Consistent marginals for the spin-½ Heisenberg two-leg ladder

Each cell n ∈ ℤ has spins aₙ and bₙ of length ½ (ħ = 1), and

H = Σₙ [aₙ·aₙ₊₁ + bₙ·bₙ₊₁ + aₙ·bₙ].

Bound the ground-state energy per cell, e, by requiring a cluster's density matrix to look translation invariant.

Gaps and percentages come from the printed, rounded numbers, unless stated otherwise.

On the consecutive sites a₁, b₁, a₂, b₂, a₃ (written a₁…a₃), sharing each term equally among its copies gives

K = (1/2) (a₁·a₂ + a₂·a₃ + a₁·b₁ + a₂·b₂) + b₁·b₂,

whose translates add up to H. The sectors of K begin at −1.3894 for total spin ½ (5 multiplets), −0.636 for 3/2 (4) and 0.75 for 5/2 (1). So e ≥ −1.3894 (bounds are verified and rounded outwards). Averaged over translations, the true state has the same reduced density matrix (marginal) on a₁b₁a₂ and a₂b₂a₃, and minimizing ⟨K⟩ under that condition raises the bound to −1.3624. To see what matters, each row below requires one more operator to have the same mean on all its copies in the cluster. Each was picked for its gain and simplicity, from up to 13 tried at that step.

operator | copies' means in the previous optimal density matrix | e ≥ | part of the full gain so far
bₙ·aₙ₊₁ | 0.191, 0.140 | −1.3668 | 84%
aₙ·bₙ | −0.263, −0.207 | −1.3624 | 100%

The multipliers of these conditions add terms that cancel between translates. Rounded, they give the certificate

K′ = 0.5 a₁·a₂ + 0.5 a₂·a₃ + b₁·b₂ + 0.3 a₁·b₁ + 0.7 a₂·b₂ + 0.9 b₁·a₂ − 0.9 b₂·a₃.

The sectors of K′ begin at −1.36281 for total spin ½, −0.942 for 3/2 and 0.75 for 5/2. So e ≥ −1.3629. The last row's −1.3624 uses the multipliers before rounding, in a separate certificate.

On b₁…a₄, equal shares give −1.22564, and equal marginals on b₁…a₃ and b₂…a₄ give −1.21638.

operator | copies' means in the previous optimal density matrix | e ≥ | part of the full gain so far | lost if only this row is dropped (from unrounded values)
bₙ·aₙ₊₁ | 0.225, 0.196, 0.225 | −1.22084 | 52% | 91%
aₙ·aₙ₊₁ | −0.430, −0.383 | −1.21960 | 65% | 35%
bₙ·bₙ₊₁ | −0.360, −0.437 | −1.21638 | 100% | 35%

Rounded, the multipliers of these conditions give

K″ = 0.45 a₂·a₃ + 0.55 a₃·a₄ + 0.55 b₁·b₂ + 0.45 b₂·b₃ + 0.5 a₂·b₂ + 0.5 a₃·b₃ + 0.3 b₁·a₂ − 0.6 b₂·a₃ + 0.3 b₃·a₄.

The sectors of K″ begin at −1.214 for total spin 0, −1.21697 for 1, −0.434 for 2 and 0.75 for 3. So e ≥ −1.21697. The last row's −1.21638 uses the multipliers before rounding, in a separate certificate.

Matrix-product states of bond dimension χ give e ≤ −0.979 (χ = 2), −1.127 (χ = 4), −1.154 (χ = 8) and −1.156 (χ = 16 to 32). The best product state found has −0.750, so the correlation energy is about 0.406. The table's three lower bounds impose no condition, equal means for the terms of H, and equal marginals. The gap from the third to −1.156 is given relative to the correlation energy.

best cluster tried of each length | states | no condition | terms of H | marginals | gap | time
a₁…b₂ | 16 | −1.617 | −1.617 | −1.617 | 114% | 0.04 s
a₁…a₃ | 32 | −1.3894 | −1.385 | −1.3624 | 51% | 0.05 s
b₁…a₄ | 64 | −1.22564 | −1.225 | −1.21638 | 15% | 0.05 s
a₁…a₄ | 128 | −1.258 | −1.215 | −1.206 | 12% | 0.1 s
a₁…b₄ | 256 | −1.282 | −1.206 | −1.206 | 12% | 0.1 s
a₁…a₅ | 512 | −1.230 | −1.188 | −1.179 | 5.7% | 0.2 s
b₁…a₆ | 1024 | −1.192 | −1.175 | −1.169 | 3.2% | 0.8 s
a₁…a₆ | 2048 | −1.212 | −1.172 | −1.169 | 3.2% | 7 s

Hence −1.169 ≤ e ≤ −1.156. The lower bound comes from the marginals on a₁…a₆, by a separate certificate that is not printed. On a₁…a₆, operators outside H close 19% of the gap left at −1.172.

uncertified mean | optimum on 5 spins | on 11 | trial state
aₙ·aₙ₊₁ | −0.477 | −0.368 | −0.350
bₙ·bₙ₊₁ | −0.658 | −0.368 | −0.350
aₙ·bₙ | −0.227 | −0.433 | −0.456
bₙ·aₙ₊₁ | 0.181 | 0.218 | 0.212

The optimum has entropy 1.00 bits on a₁…a₃ but 2.00 on a₁b₁a₂, a drop that no translation-invariant state can have. On a₁…a₆ the drop is 0.81 bits.